Order of two Bloch levels at Γ in a hexagonal lattice with space group P3̄1c

A particle in the infinite continuum has H = −∇² + V, with

V = −0.5 C₁ − 0.6 C₂ − 0.3 C₃
C₁ = [sin x − sin y − sin(x − y)] sin z
C₂ = [cos x + cos y + cos(x − y)] cos 2z
C₃ = cos(2x − y + 2z) + cos(x − 2y − 2z) + cos(x + y − 2z)

The coordinates are the phases bᵢ·r of the cell's reciprocal basis, so ∇² = ∂x² + ∂x∂y + ∂y² + 0.25∂z², with energies in units of ħ²b₁²/2m. Reciprocal vectors G = (h, j, l) have integer entries, and |G|² = h² + hj + j² + 0.25l².

At Bloch vector k = (0, 0, 0), sector A is odd under (x, y, z) → (y, x, z + π) and (−x + y, y, −z + π). Sector B is even under (−x + y, y, −z + π), and odd under (−x, −x + y, z + π). Bound their lowest levels, E_A and E_B, and Δ = E_B − E_A.

Bounds are rounded outwards (lower ones down, upper ones up). Percentages, and bounds on Δ for this V, come from the printed numbers.

Term by term V ≥ −(0.5×3 + 0.6×3 + 0.3×3) = −4.2, and subdividing the cell proves V ≥ v = −2.71.

Sector A has symmetrized waves of kinetic energy 0.25, 1.25, 2, …, of which 14 are needed.

function | kinetic energy t | mean square
f₁ = cos z | 0.25 | 1/2
f₂ = [cos x + cos y + cos(x − y)] cos z | 1.25 | 3/4
f₃ = [sin x − sin y − sin(x − y)] sin 2z | 2 | 3/4
f₄ = cos 3z | 2.25 | 1/2
f₅ = cos(2x − y + z) + cos(x − 2y − z) + cos(x + y − z) | 3.25 | 3/2
f₆ = cos(2x − y − z) + cos(x − 2y + z) + cos(x + y + z) | 3.25 | 3/2
f₇ = [cos x + cos y + cos(x − y)] cos 3z | 3.25 | 3/4
f₈ = [cos 2x + cos 2y + cos(2x − 2y)] cos z | 4.25 | 3/4
f₉ = [sin 2x − sin 2y − sin(2x − 2y)] sin 2z | 5 | 3/4
f₁₀ = cos(2x − y + 3z) + cos(x − 2y − 3z) + cos(x + y − 3z) | 5.25 | 3/2
f₁₁ = cos(2x − y − 3z) + cos(x − 2y + 3z) + cos(x + y + 3z) | 5.25 | 3/2
f₁₂ = [cos 2x + cos 2y + cos(2x − 2y)] cos 3z | 6.25 | 3/4
f₁₃ = cos(3x − 2y + z) + cos(3x − y + z) + cos(2x − 3y − z) + cos(2x + y − z) + cos(x − 3y − z) + cos(x + 2y − z) | 7.25 | 3
f₁₄ = cos(3x − 2y + 3z) + cos(3x − y + 3z) + cos(2x − 3y − 3z) + cos(2x + y − 3z) + cos(x − 3y − 3z) + cos(x + 2y − 3z) | 9.25 | 3

C₁f₁ = (1/2) f₃
C₂f₁ = (1/2) f₂ + (1/2) f₇
C₃f₁ = (1/2) f₅ + (1/2) f₁₀
Vf₁ = −0.3 f₂ − 0.25 f₃ − 0.15 f₅ − 0.3 f₇ − 0.15 f₁₀
C₁f₂ = −(1/2) f₃ + (1/4) f₉
C₂f₂ = (3/4) f₁ + (1/2) f₂ + (3/4) f₄ + (1/4) f₅ + (1/4) f₆ + (1/2) f₇ + (1/4) f₈ + (1/4) f₁₀ + (1/4) f₁₁ + (1/4) f₁₂
C₃f₂ = (1/2) f₂ + (1/2) f₇ + (1/2) f₈ + (1/2) f₁₂ + (1/4) f₁₃ + (1/4) f₁₄
Vf₂ = −0.45 f₁ − 0.45 f₂ + 0.25 f₃ − 0.45 f₄ − 0.15 f₅ − 0.15 f₆ − 0.45 f₇ − 0.3 f₈ − 0.125 f₉ − 0.15 f₁₀ − 0.15 f₁₁ − 0.3 f₁₂ − 0.075 f₁₃ − 0.075 f₁₄

So f₁ has energy θ = 0.25, and squared couplings (after normalization) w₂ = 0.3²×(3/2) = 0.135, w₃ = 0.25²×(3/2) = 0.09375, w₅ = 0.15²×3 = 0.0675, w₇ = 0.3²×(3/2) = 0.135 and w₁₀ = 0.15²×3 = 0.0675. Orthogonal to f₁ and f₂, H ≥ t + v ≥ 2 − 2.71 = −0.71. So E = −0.83 is a lower bound if the Schur complement of H − E on f₁ and f₂ is nonnegative. Each other function lowers that by at most the product of its couplings over t + v − E, which leaves 1/2 × [[a, b], [b, c]], with
a = 1.08 − 0.09375/0.12 − 0.2025/1.37 − 0.0675/3.37 ≥ 0.13
c = 2.445 − 0.09375/0.12 − 0.2025/0.37 − 0.43875/1.37 − 0.135/2.37 − 0.0234375/3.12 − 0.135/3.37 − 0.135/4.37 − 0.03375/5.37 − 0.03375/7.37 ≥ 0.649
|b| = |−0.45 + 0.09375/0.12 − 0.27/1.37 − 0.0675/3.37| ≤ 0.115
As a > 0 and ac ≥ b², E_A ≥ −0.83. From above, f₁ + u f₂ has energy (0.25 − 0.9 u + 1.2 u²)/(1 + 1.5 u²), and u = 0.41 gives E_A ≤ 0.07.

Sector B starts at t = 0.25, 1, 1.25, …, of which eleven are needed.

function | t | mean square
g₁ = sin z | 0.25 | 1/2
g₂ = sin x − sin y − sin(x − y) | 1 | 3/2
g₃ = [cos x + cos y + cos(x − y)] sin z | 1.25 | 3/4
g₄ = [sin x − sin y − sin(x − y)] cos 2z | 2 | 3/4
g₅ = sin(2x − y + z) − sin(x − 2y − z) − sin(x + y − z) | 3.25 | 3/2
g₆ = sin(2x − y − z) − sin(x − 2y + z) − sin(x + y + z) | 3.25 | 3/2
g₇ = [cos x + cos y + cos(x − y)] sin 3z | 3.25 | 3/4
g₈ = [cos 2x + cos 2y + cos(2x − 2y)] sin z | 4.25 | 3/4
g₉ = [sin 2x − sin 2y − sin(2x − 2y)] cos 2z | 5 | 3/4
g₁₀ = sin(2x − y + 3z) − sin(x − 2y − 3z) − sin(x + y − 3z) | 5.25 | 3/2
g₁₁ = sin(3x − 2y + 2z) − sin(3x − y + 2z) + sin(2x − 3y − 2z) − sin(2x + y − 2z) − sin(x − 3y − 2z) + sin(x + 2y − 2z) | 8 | 3

C₁g₁ = (1/2) g₂ − (1/2) g₄
C₂g₁ = −(1/2) g₃ + (1/2) g₇
C₃g₁ = −(1/2) g₅ + (1/2) g₁₀
Vg₁ = −0.25 g₂ + 0.3 g₃ + 0.25 g₄ + 0.15 g₅ − 0.3 g₇ − 0.15 g₁₀
C₁g₂ = (3/2) g₁ − g₃ + (1/2) g₅ − (1/2) g₆ − (1/2) g₈
C₂g₂ = −g₄ + (1/2) g₉
C₃g₂ = g₄ − g₉ − (1/2) g₁₁
Vg₂ = −0.75 g₁ + 0.5 g₃ + 0.3 g₄ − 0.25 g₅ + 0.25 g₆ + 0.25 g₈ + 0.15 g₁₁

Here θ = 0.25, and w₂ = 0.25²×3 = 0.1875, w₃ = 0.3²×(3/2) = 0.135, w₄ = 0.25²×(3/2) = 0.09375, w₅ = 0.15²×3 = 0.0675, w₇ = 0.3²×(3/2) = 0.135 and w₁₀ = 0.15²×3 = 0.0675. Keeping g₁ and g₂, with E = −1.63 below 1.25 − 2.71:
a = 1.88 − 0.135/0.17 − 0.09375/0.92 − 0.2025/2.17 − 0.0675/4.17 ≥ 0.874
c = 7.89 − 0.375/0.17 − 0.135/0.92 − 0.375/2.17 − 0.09375/3.17 − 0.135/6.92 ≥ 5.315
|b| = |−0.75 − 0.225/0.17 − 0.1125/0.92 + 0.1125/2.17| ≤ 2.144
As a > 0 and ac ≥ b², E_B ≥ −1.63. From above, g₁ + u g₂ has energy (0.25 − 1.5 u + 3 u²)/(1 + 3 u²), and u = 0.26 gives E_B ≤ 0.06.

So far −1.7 ≤ Δ ≤ 0.89, which leaves the order open. Now let P project on a sector's n functions of least kinetic energy, listed above or not. Ritz's upper bound ignores the rest. Schur's lower bound keeps the couplings to them, but lowers V to −2.71 among them. Aronszajn's lowers W = V + 2.71 ≥ 0 to WP(PWP)⁻¹PW, and also bounds the second level, which Temple's inequality needs.

sector | n | Ritz (upper) | Schur | Aronszajn | Temple | (upper − best lower)/splitting | time
A | 1 | 0.25 | −1.55 | −1.49 | no bound | 2969% | 5 ms
A | 3 | 0.06 | −0.68 | −0.55 | no bound | 1041% | 5 ms
A | 7 | −0.099 | −0.195 | −0.182 | −0.438 | 142% | 5 ms
A | 18 | −0.1457 | −0.1509 | −0.1507 | −0.1906 | 8.5% | 6 ms
A | 43 | −0.14958 | −0.14972 | −0.14971 | −0.15157 | 0.22% | 9 ms
A | 96 | −0.14969469 | −0.14969550 | −0.14969549 | −0.14971714 | 0.0014% | 21 ms
B | 1 | 0.25 | −1.84 | −1.74 | no bound | 3395% | 5 ms
B | 3 | −0.07 | −0.95 | −0.87 | no bound | 1365% | 5 ms
B | 8 | −0.199 | −0.217 | −0.217 | −0.247 | 31% | 5 ms
B | 20 | −0.2067 | −0.2090 | −0.2090 | −0.2180 | 3.9% | 6 ms
B | 46 | −0.2083033 | −0.2083121 | −0.2083120 | −0.2084008 | 0.015% | 10 ms
B | 103 | −0.20831047 | −0.20831052 | −0.20831052 | −0.20831130 | 8.5×10⁻⁵% | 23 ms

Hence −0.05861583 ≤ Δ ≤ −0.05861498, and B is lower. The table's percentages take the splitting as 0.058615405. Among all the levels at this k (uncertified), E_A is band 3 and E_B is band 2.

First-order perturbation theory gives Δ = 0, missing the splitting. Second order gives 0.25 − 0.135/1 − 0.09375/1.75 − 0.2025/3 − 0.0675/5 ≈ −0.0196 for A, which is provably too high, by about 222% of |Δ|. For B it gives 0.25 − 0.1875/0.75 − 0.135/1 − 0.09375/1.75 − 0.2025/3 − 0.0675/5 ≈ −0.2696, which is provably too low, by about 105% of |Δ|.

With λV in place of V, the two unrounded second-order sums predict Δ ≈ −0.25 λ².

λ | predicted | certified Δ
−1 | −0.250 | [−0.248, −0.247]
0.25 | −0.0156 | [−0.0144, −0.0143]
0.5 | −0.0625 | [−0.0459, −0.0458]
1 | −0.250 | [−0.0587, −0.0586]
2 | −1.00 | [0.285, 0.286]
4 | −4.00 | [1.57, 1.58]

By continuity the two levels cross between λ = 1 and 2.